Exact dimer ground states of a spin-(½, ½, 1) chain with one dimer and a lone spin per cell

Each cell n ∈ ℤ has spins aₙ, bₙ and cₙ of lengths ½, ½ and 1 (ħ = 1), in that order. With Tₙ = aₙ + bₙ,

H = D + λV, D = Σₙ 0.5 Tₙ², V = Σₙ [aₙ·Tₙ₊₁ + 2 cₙ·Tₙ + aₙ₊₁·Tₙ].

Singlets on these dimers have energy 0. Bracket the range −λ₋ ≤ λ ≤ λ₊ in which no state is lower.

Bounds are rounded outwards (lower ones down, upper ones up). Percentages come from the printed bounds.

If C is a spin, or a sum of spins, outside a dimer of total spin T, and has length at most ℓ, then −r T²/2 ≤ C·T ≤ ℓ T²/2, with r = 1 for ℓ = ½ and ℓ + 1 otherwise, the triplet being the worst case. H ≥ 0 as long as each dimer's term in D pays for its terms in λV.

For λ > 0, the terms of V, grouped by dimer, obey (aₙ₋₁ + cₙ + aₙ₊₁)·Tₙ + cₙ·Tₙ ≥ −(3 + 2) Tₙ²/2, so λ₊ ≥ 1/5.

Any state with ⟨λV⟩ < 0 wins once |λ| > ⟨D⟩/|⟨V⟩|. Trial states that gained little or nothing are left out. As a product state that repeats every cell, couple a₁ + b₁ (spin 1) with c₁ to a singlet, so that, for example, ⟨a₁·c₁⟩ = −1. Per cell this has ⟨D⟩ = 1 and ⟨V⟩ = −4, so λ₊ ≤ 1/4. The best state of a finite run, with singlets and unpolarized lone spins elsewhere, gives λ₊ ≤ 0.2440 on a₁…b₂ (total spin 0), 0.2337 on a₁…c₂ (0), 0.2312 on a₁…b₃ (0), 0.2281 on a₁…c₃ (0) and 0.2268 on a₁…b₄ (0). Matrix-product states of bond dimension χ give λ₊ ≤ 0.9478/4.2327 ≤ 0.224 (χ = 4), 0.8377/3.7983 ≤ 0.2206 (χ = 8) and 0.8240/3.7471 ≤ 0.22 (χ = 16). Sharing each term among its copies in a cluster, equally or optimally, gives these lower bounds on λ₊:

best cluster tried of each length | equal shares | optimized | short of 0.22 by | time
a₁…b₂ | 0.1219 | 0.195 | 11% | 0.03 s
a₁…c₂ | 0.1999 | 0.1999 | 9.1% | 0.03 s
a₁…a₃ | 0.205 | 0.2152 | 2.2% | 0.04 s
c₁…a₄ | 0.205 | 0.2152 | 2.2% | 0.07 s
a₁…c₃ | 0.208 | 0.2152 | 2.2% | 0.3 s
a₁…a₄ | 0.2102 | 0.2160 | 1.8% | 1 s
a₁…b₄ | 0.170 | 0.2161 | 1.8% | 9 s

So 0.2161 ≤ λ₊ ≤ 0.22. The lower bound comes from the row a₁…b₄, and the upper from the state with χ = 16, by separate certificates that are not printed.

For λ < 0, the terms of −V, grouped by dimer, obey −(aₙ₋₁ + cₙ + aₙ₊₁)·Tₙ − cₙ·Tₙ ≥ −(2 + 1) Tₙ²/2, so λ₋ ≥ 1/3.

As a product state that repeats every cell, point a₁, b₁, c₁ up. Per cell this has ⟨D⟩ = 1 and ⟨V⟩ = 3, so λ₋ ≤ 1/3. So λ₋ = 1/3 exactly.